Weighted clusters for the spin-1/2 Heisenberg model on an eight-coordinated tetragonal net, J = (1, 1, −0.4)

Spins 1/2 sit on an infinite eight-coordinated tetragonal net. Its 3D cell has four sites (A1 to A4), and A2(−1,0,−1) is A2 shifted by (−1,0,−1) cells. Each cell's 16 bonds form three symmetry classes:
class 1, J₁ = 1: A1–A2, A1–A2(−1,0,−1), A3–A4, A3–A4(1,0,1) (making chains)
class 2, J₂ = 1: A1–A3(−1,0,0), A1–A3(0,1,0), A1–A4, A1–A4(0,1,1), A2–A3, A2–A3(0,1,1), A2–A4(0,0,1), A2–A4(1,1,1) (making sheets)
class 3, J₃ = −0.4: A1–A1(1,1,1), A2–A2(0,1,0), A3–A3(1,0,0), A4–A4(0,0,1) (making chains)
H = Σ J Sᵢ·Sⱼ counts each bond once, with ħ = 1. Bound the ground-state energy per site, e.

Bounds are rounded outwards (lower ones down, upper ones up). Gaps and percentages come from the printed numbers.

Let c₁, c₂, c₃ be the means of ⟨S·S⟩ over each class. Then e = c₁ + 2c₂ − 0.4 c₃. Adding angular momenta shows −c₃ ≥ −1/4 on a bond and 2c₁ + 4c₂ ≥ −2 on a six-arm star (A1, A2, A4, A3(−1,0,0), A3(0,1,0), A2(−1,0,−1), A4(0,1,1)). Multiplying by 0.4 and 0.5 and summing gives e ≥ −1.1000.

Any state bounds e from above. These repeat a unit along the given cell vectors, perhaps with commuting or disjoint gates on top, so that interval arithmetic can evaluate them on the infinite lattice.
optimized unit | repeated by | e ≤
eight unentangled spins | (1,1,0) (1,0,1) (0,1,1) | −0.65 + 10⁻⁶
eight spins with 32 commuting gates exp(−iθSᶻSᶻ), one a bond, in local axes | (1,1,0) (1,0,1) (0,1,1) | −0.8096
one 16-site cluster | (1,2,1) (1,0,1) (1,0,−1) | −0.7545
one 16-site cluster joined by four 4-site gates | (1,1,2) (1,1,0) (1,−1,0) | −0.8097

For Anderson's cluster bound, spread one cell's total couplings, 4 for c₁, 8 for c₂ and −1.6 for c₃, over the matching terms in a cluster, to make an operator W. Averaged over its symmetry copies, ⟨W⟩ = 4e in the ground state, so e ≥ λ/4 for its lowest eigenvalue λ. The weights can be tuned, and other terms added with weights that cancel over equivalent places, since neither changes that average. These are six of 50 clusters tried with tuned weights, each the best trade-off of bound and simplicity in its size range, except IV, picked as a weaker contrast:
I, a class-1 bond with four of its 14 neighbours: A1, A2, A3, A4, A3(−1,0,0), A4(0,0,1)
II, a square with four of its 22 neighbours: A1, A2, A3, A4, A3(−1,0,0), A4(0,0,1), A3(0,1,0), A4(1,1,1)
III, A1 with six of its eight neighbours and four further sites: A1, A2, A2(−1,0,−1), A4, A3(−1,0,0), A3(0,1,0), A4(0,1,1), A3, A4(0,1,0), A4(0,0,1), A3(−1,1,0)
IV, a square with four of its 20 neighbours and four further sites: A1, A2, A2(0,1,0), A1(1,1,1), A3(0,1,0), A3(0,1,1), A4(0,1,1), A4(1,1,1), A4(0,1,0), A3(−1,1,0), A3(1,1,1), A4(1,1,2)
V, A1 with six of its eight neighbours and six further sites: A1, A2, A2(−1,0,−1), A2(0,1,0), A2(−1,−1,−1), A4, A3(−1,0,0), A3(0,1,0), A4(0,1,1), A3, A4(0,1,0), A4(0,0,1), A3(−1,1,0)
VI, A1 with six of its eight neighbours and eight further sites: A1, A2, A2(−1,0,−1), A2(0,1,0), A2(−1,−1,−1), A4, A3(−1,0,0), A3(0,1,0), A4(0,1,1), A3, A4(0,1,0), A4(0,0,1), A3(−1,1,0), A1(0,1,0), A1(0,−1,0)

The table has certified lower bounds on e, with the number of free weights in brackets. The gap is from a row's best bound to the best trial state's energy, relative to that energy's magnitude, 0.8097.
cluster | sites | bonds by class | equal weights | tuned weights | added pair terms | added four-site terms | gap | seconds
I | 6 | 3+4+2 | −1.2495 | −1.1375 (1) | none free | none free | 40% | <0.1
II | 8 | 4+6+2 | −1.1852 | −1.0617 (5) | −1.0375 (7) | −1.0282 (20) | 27% | 0.3
III | 11 | 6+8+4 | −1.1045 | −0.9239 (2) | −0.9101 (5) | −0.9099 (13) | 12% | 0.7
IV | 12 | 8+8+6 | −1.0739 | −1.0671 (3) | −1.0632 (6) | −1.0625 (34) | 31% | 0.9
V | 13 | 6+12+6 | −1.0930 | −0.9118 (4) | −0.9050 (9) | not run | 12% | 2
VI | 15 | 8+16+6 | −1.0665 | −0.9115 (6) | −0.9019 (14) | not run | 11% | 17
On VI, tuned weights close 60% of the gap from −1.0665 and added pair terms 3.7%. The 11 sites of III beat the 12 of IV by 0.1526.

Number the sites of V from 1 to 13. Each row's terms share its weight evenly.
for | terms | equal weight | mean in a ground state of that W | tuned weight
c₁ | 1–2, 1–3 | 4/3 | −0.271 | 3.54
c₁ | 6–10, 7–12, 8–11, 9–13 | 8/3 | −0.441 | 0.46
c₂ | 1–6, 1–7, 1–8, 1–9 | 8/3 | −0.282 | 7.1
c₂ | 2–10, 2–12, 3–11, 3–13 | 8/3 | −0.427 | 0.45
c₂ | 4–8, 4–9, 5–6, 5–7 | 8/3 | −0.428 | 0.45
c₃ | 2–4, 3–5 | −8/15 | −0.072 | −0.53
c₃ | 6–12, 7–10, 8–13, 9–11 | −16/15 | −0.149 | −1.07
Equal weights let c₂ be −0.428 on 4–8 but −0.282 on the equivalent 1–6. Tuning gives these two terms the weights 0.11 and 1.8, and both means become −0.321 in a mixture of the tuned W's lowest states. For total Sᶻ = 1/2, 3/2, 5/2, 7/2, 9/2, W's lowest levels are −3.6473, −3.6460, −3.6417, −3.6402, −3.6221, and no other sector goes below the least of them. With these rounded weights, interval Cholesky factorization proves W ≥ −3.6473, so e ≥ −0.9119. The table's −0.9118 comes from a separate certificate, with the weights tuned to seven decimals.

That optimum still tells apart operators that the lattice makes equivalent. Added terms equalize the set below, the best of up to four tried, using three of the five further free weights.
added terms | mean beforehand | weight
S·S on 1–10, 1–11, 1–12, 1–13 | 0.189 | −1.44
S·S on 2–6, 2–7, 3–8, 3–9 | 0.221 | 1.57
S·S on 2–8, 2–9, 3–6, 3–7 | 0.216 | 0.65
S·S on 4–11, 4–13, 5–10, 5–12 | 0.099 | −0.78
The seven earlier weights are now 3.82, 0.18, 7.89, −0.14, 0.25, −0.33, −1.27. With this rounding, W ≥ −3.6206, so e ≥ −0.9052, a gain of 0.0067. The table's −0.9050 comes from a separate certificate, with all nine free weights tuned to seven decimals.

The best lower bound is the table's entry for VI with added pair terms, whose certificate isn't printed. So −0.9019 ≤ e ≤ −0.8097, which is 0.1597 to 0.2519 below the unentangled state's −0.65. Diagonalizing 16 sites with periods (1,1,2) (1,−1,0) (0,1,−1) gives an uncertified −0.8896.
uncertified mean | optimum of cluster VI | best trial state | difference × coefficient in e
c₁ | −0.3155 | −0.2736 | 0.0419
c₂ | −0.3137 | −0.3034 | 0.0206
c₃ | −0.1027 | −0.1766 | 0.0296
The last column adds up to 0.0921, which differs from cluster VI's gap of 0.0922 owing to rounding.

Retuning cluster V, without added terms, at other values of J₃ gives these bounds, beside its uncertified means:
J₃ | e ≥ | c₁ | c₂ | c₃
−1 | −0.9052 | −0.29 | −0.27 | 0.07
−0.8 | −0.8949 | −0.30 | −0.29 | 0.03
−0.6 | −0.8953 | −0.31 | −0.30 | −0.04
−0.2 | −0.9456 | −0.33 | −0.33 | −0.22
0 | −0.9992 | −0.33 | −0.33 | −0.31
0.4 | −1.1425 | −0.33 | −0.33 | −0.40
Used as a trial state at another J₃, the original ground state has energy e + (c₃)(J₃ + 0.4), which can't be below that row's bound. Since e ≤ −0.8097, J₃ = 0.4 gives c₃ ≥ (−1.1425 + 0.8097)/0.8 ≥ −0.416 and J₃ = −1 gives c₃ ≤ (−0.9052 + 0.8097)/(−0.6) ≤ 0.160.